The low levels of NeH₄¹³⁺ as a centred tetrahedron

Nucleus 1 (charge 10) is at the origin; nuclei 2–5 (charge 1) are 2 from the origin along (1,1,1), (1,−1,−1), (−1,1,−1) and (−1,−1,1). They are held fixed. An electron in ℝ³, at distances r₁, …, r₅ from them, has H = −½Δ − 10/r₁ − 1/r₂ − 1/r₃ − 1/r₄ − 1/r₅ in atomic units. Which levels lie below −6.125, and in what order?

Bounds are rounded outwards (lower ones down, upper ones up). Gaps come from the printed bounds.

The point group Td makes the sites within {2–5} equivalent. Its 5 symmetry sectors are named here by a function that belongs to each, about the centroid, (s) being the invariant one; (x²−y²) is 2-fold, and (x,y,z) and (z(x²−y²)) are 3-fold. The second level of (s) is called 2(s). One s orbital on each of the 5 sites spans 2×(s) and (x,y,z), and the 15 p orbitals span (s), 3×(x,y,z), (x²−y²) and (z(x²−y²)).

Charge 10 alone has shells at −50, −25/2 and −50/9, and the others add −2.00 at its site. First-order perturbation theory within each shell is uncertified, and its states, described in brackets, needn't resemble the true ones. Matched to each sector's levels by rank, it puts 1(s) (1s) near −52.00, 1(x,y,z) (2p) near −14.50, 2(s) (2s) near −14.50, 2(x,y,z) (mostly 3d) near −7.646, 3(s) (3s) near −7.538, 1(x²−y²) (3d) near −7.521 and 3(x,y,z) (mostly 3p) near −7.469.

By Birman–Schwinger, the levels below −(3.5)²/2 are as many as the eigenvalues above 3.5 of Σ ZᵢPᵢₙ/n, where Zᵢ is site i's charge and Pᵢₙ projects on its shell n of Sturmians (hydrogen orbitals with exponent 3.5) in the inner product of −½Δ + 6.125. Past shell N, replacing 1/n by 0 can only lower that count, and by 1/(N+1) only raise it. The larger count is finite once 14/(N+1) < 3.5, from N = 4 on. Interval arithmetic gives these numbers of levels in each sector, and of states in all:
N | (s) | (x,y,z) | (x²−y²) | others | states | time
2 | ≥2 | ≥1 | ≥0 | ≥0 | ≥5 | 10 ms
3 | ≥3 | ≥2 | ≥0 | ≥0 | ≥9 | 9 ms
4 | 3–4 | 2–4 | 0–1 | 0 | 9–18 | 30 ms
6 | 3 | 3 | 1 | 0 | 14 | 40 ms
So exactly 14 states, not counting spin, lie below −6.125.

Moving the exponent from 3.5 until a count changes encloses each level E.
level | N=4 (0.1 s) | N=8 (0.2 s) | N=16 (3.3 s) | functions | last gap/(−E)
1(s) | [−58.4, −49.9] | [−54.6, −50.0] | [−52.7, −51.1] | 422 | 3%
2(s) | [−16.9, −12.7] | [−15.3, −14.1] | [−14.77, −14.25] | 422 | 4%
3(s) | [−8.84, −6.40] | [−7.95, −7.40] | [−7.72, −7.48] | 422 | 3%
1(x,y,z) | [−16.9, −12.5] | [−15.1, −13.5] | [−14.57, −14.36] | 1036 | 1%
2(x,y,z) | [−8.81, −6.39] | [−7.92, −7.34] | [−7.703, −7.629] | 1036 | 1%
3(x,y,z) | [−8.61, −6.08] | [−7.66, −7.07] | [−7.51, −7.40] | 1036 | 1%
1(x²−y²) | [−8.61, −6.10] | [−7.64, −7.17] | [−7.530, −7.502] | 618 | 0.4%
Of 15 pairs of levels in different sectors, these columns order 9, 9 and 10. N = 16 proves 1(s) < (2(s), 1(x,y,z), overlapping) < (3(s), 2(x,y,z), 1(x²−y²), 3(x,y,z), not fully ordered).

The counts are also what Lehmann's method needs. If (H−λ)(H+6.125) is negative on the span of m independent trial functions of a sector, the top m of its counted levels lie above λ. With Ritz's upper bounds, even-tempered s, p, d and f Gaussians of that symmetry give
1(s) in [−52.0016, −51.9999], 2(s) in [−14.5019, −14.4999] and 3(s) in [−7.588, −7.575] (104 functions, 11 s);
1(x,y,z) in [−14.5010, −14.4999], 2(x,y,z) in [−7.6801, −7.6737] and 3(x,y,z) in [−7.4824, −7.4745] (135 functions, 25 s);
1(x²−y²) in [−7.5281, −7.5231] (50 functions, 10 s).
Taking the better of each pair of bounds, 1(s) < (2(s), 1(x,y,z), overlapping) < 2(x,y,z) < 3(s) < 1(x²−y²) < 3(x,y,z).

Among the pairs of levels in different sectors that the first-order estimate orders, these bounds confirm 14 and reverse none.

With all lengths times 0.5, N = 16 gives 1(s) in [−54.23, −53.65], 2(s) in [−16.61, −16.35], 1(x,y,z) in [−16.509, −16.473], 2(x,y,z) in [−9.574, −9.559], 3(s) in [−8.88, −8.68], 1(x²−y²) in [−9.0223, −9.0193] and 3(x,y,z) in [−8.730, −8.695]. So on the way 3(s) crosses 1(x²−y²).